Moment hierarchy for the spin-1/2 XXZ model in a field on the pendant-spin martini lattice, J = (1, 1, 1, 1), Δ = 1.5, h = 2

Spins 1/2 with Pauli matrices X, Y, Z sit on the infinite martini lattice with one extra site hanging from every site. Its 2D cell has eight sites (A1 to A3, B, C1 to C3, D), and B(0,−1) is B shifted by (0,−1) cells. Each cell's ten bonds form four symmetry classes:
class 1, J₁ = 1: A1–A2, A1–A3, A2–A3 (making triangles)
class 2, J₂ = 1: A1–B(0,−1), A2–B(−1,0), A3–B (making three-arm stars)
class 3, J₃ = 1: A1–C1, A2–C2, A3–C3 (to the pendant sites, making dimers)
class 4, J₄ = 1: B–D (to the pendant sites, making dimers)
H = Σ J (XᵢXⱼ + YᵢYⱼ + Δ ZᵢZⱼ) − h Σ Zᵢ counts each bond once, with Δ = 1.5 and h = 2. Bound the ground-state energy per site, e.

Bounds and proved ranges are rounded outwards (lower ends down, upper ends up). Gaps and percentages come from the printed numbers.

Let t₁, t₂, t₃, t₄ be the means of ⟨XX + YY⟩ over each class, z₁, z₂, z₃, z₄ those of ⟨ZZ⟩ over each class and m(A), m(B), m(C), m(D) those of ⟨Z⟩ over each letter's sites. Then e = 0.375 t₁ + 0.375 t₂ + 0.375 t₃ + 0.125 t₄ + 0.5625 z₁ + 0.5625 z₂ + 0.5625 z₃ + 0.1875 z₄ − 0.75 m(A) − 0.25 m(B) − 0.75 m(C) − 0.25 m(D). Averaged over spin rotations about z, a bond has ⟨XX⟩ = ⟨YY⟩ = t/2. Let each bond take the field 0.5 |J| from an A site, 0.5 |J| from a B site, 2|J| from a C site and 2|J| from a D site. One bond splits into blocks with ZZ = −1 and 1, with levels −3.5, 0.5, 0.5, 2.5 in classes 1 and 2; −4, 1, −1, 4 in classes 3 and 4. Term by term, e ≥ −(3/4) × 3.5 − (1/2) × 4 = −4.6250.

Any state bounds e from above. These repeat a unit along the given cell vectors, perhaps with commuting or disjoint gates on top, so that interval arithmetic can evaluate them on the infinite lattice.
optimized unit | repeated by | e ≤
24 unentangled spins | (1,1) (1,−2) | −1.8230
24 spins with 30 commuting gates exp(−iθSᶻSᶻ), one a bond, in local axes | (1,1) (1,−2) | −2.1691
one 14-site and one 10-site cluster | (1,1) (1,−2) | −2.1663
one 14-site and one 10-site cluster joined by three 4-site gates | (1,1) (1,−2) | −2.2511

The matrix ⟨P†Q⟩ over any list of operators is positive semidefinite in every state. A ground state averaged over symmetries keeps its energy, so entries can be equated under translations and 6 point operations, and many vanish or coincide by spin symmetries and time reversal. Optimizing over the remaining entries, or moments, is a semidefinite program, whose dual certificate is verified in interval arithmetic. Lists are centred on A1, B, C1 and D, with 1 included, and reach is the sum of an operator's sites' distances from the centre, in bonds. For example, with A1, A2, B(0,−1), C1 as sites 0 to 3, the matrix's real part includes
P \ Q | X₀ | X₁ | X₂ | iZ₀Y₂ | iZ₀Y₃
X₀ | 1 | (1/2)t₁ | (1/2)t₂ | (1/2)t₂ | (1/2)t₃
X₁ | (1/2)t₁ | 1 | ⟨X₁X₂⟩ | 0 | 0
X₂ | (1/2)t₂ | ⟨X₁X₂⟩ | 1 | −z₂ | 0
iZ₀Y₂ | (1/2)t₂ | 0 | −z₂ | 1 | ⟨Y₂Y₃⟩
iZ₀Y₃ | (1/2)t₃ | 0 | 0 | ⟨Y₂Y₃⟩ | 1

rung | operators added (how many at each centre) | moments | e ≥ | relative gap to −2.2511 | seconds
1 | X, Y, Z to reach 1 (15+15+6+6); H's own bond strings to reach 1 (12+12+3+3) | 38 | −2.6240 | 17% | <0.1
2 | X, Y, Z to reach 2 (36+42+15+15); H's own bond strings to reach 4 (36+48+15+12) | 296 | −2.6236 | 17% | 0.1
3 | other Pauli strings on bonds to reach 2 (30+24+6+6) | 340 | −2.4737 | 9.9% | 0.2
4 | products of spins two steps apart to reach 3 (144+135+27+27) | 1018 | −2.4137 | 7.2% | 1
5 | three-spin products to reach 2 (162+162+0+0) | 1339 | −2.3878 | 6.1% | 4
6 | other Pauli strings on bonds to reach 4 (72+96+30+24); three-spin products to reach 4 (459+405+81+81) | 3831 | −2.3525 | 4.5% | 29
Three-spin products live on connected triples.

Starting from rung 5's −2.3878, each group of operators is either dropped or extended by one shell, and the extensions' gains were used to choose rung 6:
operators | e ≥ if dropped | next reach (how many) | moments | e ≥ if extended
X, Y, Z | −2.3957 | 3 (72+78+36+42) | 2161 | −2.3759
H's own bond strings | −2.3963 | 5 (72+84+36+39) | 2374 | −2.3801
other Pauli strings on bonds | −2.3923 | 3 (72+78+24+24) | 1892 | −2.3689
products of spins two steps apart | −2.4077 | not run | – | –
three-spin products | −2.4137 | 3 (351+405+81+81) | 2411 | −2.3561
Dropping three-spin products costs most, 0.0259 or 19% of that rung's gap. Of the extensions that were run, that of three-spin products gains most, 0.0317 or 23% of that rung's gap. Adding other Pauli strings on bonds gained 0.1499 at first, but only 0.0045 of that is lost by dropping them now.

Rung 6 raises the −4.6250 found by hand to −2.3525, with a separate certificate that isn't printed. So −2.3525 ≤ e ≤ −2.2511, which is 0.4281 to 0.5295 below the unentangled state's −1.8230. Diagonalizing 16 sites with periods (1,0) (1,−2) gives an uncertified −2.2612. Minimizing and maximizing a mean under rung 5 and e ≤ −2.2511 bounds it too.
symmetry-averaged mean | rung 6, uncertified | best trial state | proved range
t₁ | −0.516 | −0.453 | −0.666 to −0.066
t₂ | −0.937 | −0.879 | −1.245 to −0.391
t₃ | −0.989 | −1.006 | not run
t₄ | −0.628 | −0.636 | not run
z₁ | −0.272 | −0.239 | not run
z₂ | −0.504 | −0.432 | not run
z₃ | −0.303 | −0.303 | not run
z₄ | −0.070 | −0.062 | not run
m(A) | 0.010 | 0.019 | not run
m(B) | 0.049 | 0.063 | not run
m(C) | 0.669 | 0.655 | not run
m(D) | 0.869 | 0.854 | ≥ −0.221
XX on A1–D(0,−1) (2 steps) | 0.200 | not run | −0.275 to 0.529
XX on A1–C2 (2 steps) | 0.124 | not run | −0.111 to 0.259
XX on A1–C3(0,−1) (3 steps) | −0.221 | not run | −0.533 to 0.243
XX on A1–D (3 steps) | −0.078 | not run | not run
XX on A1–C2(1,0) (4 steps) | 0.141 | not run | not run

At other values of h, rung 5 and a state with commuting gates, its repeating unit and angles chosen afresh for each row, give these bounds, beside some of the rung's uncertified means:
h | e ≥ | e ≤ | relative gap | m(A) | m(B) | m(C) | m(D) | XX on A1–D(0,−1)
0.5 | −2.1526 | −1.9705 | 9.2% | −0.001 | −0.003 | 0.01 | 0.03 | 0.18
1 | −2.1620 | −1.9706 | 9.7% | −0.002 | −0.01 | 0.07 | 0.14 | 0.19
1.5 | −2.2291 | −2.0052 | 11% | −0.01 | 0.02 | 0.41 | 0.74 | 0.23
2.5 | −2.5915 | −2.4082 | 7.6% | 0.06 | 0.06 | 0.79 | 0.92 | 0.17
3 | −2.8420 | −2.6928 | 5.5% | 0.24 | −0.03 | 0.94 | 0.95 | 0.12
4 | −3.4234 | −3.2728 | 4.6% | 0.31 | −0.01 | 0.97 | 0.96 | 0.10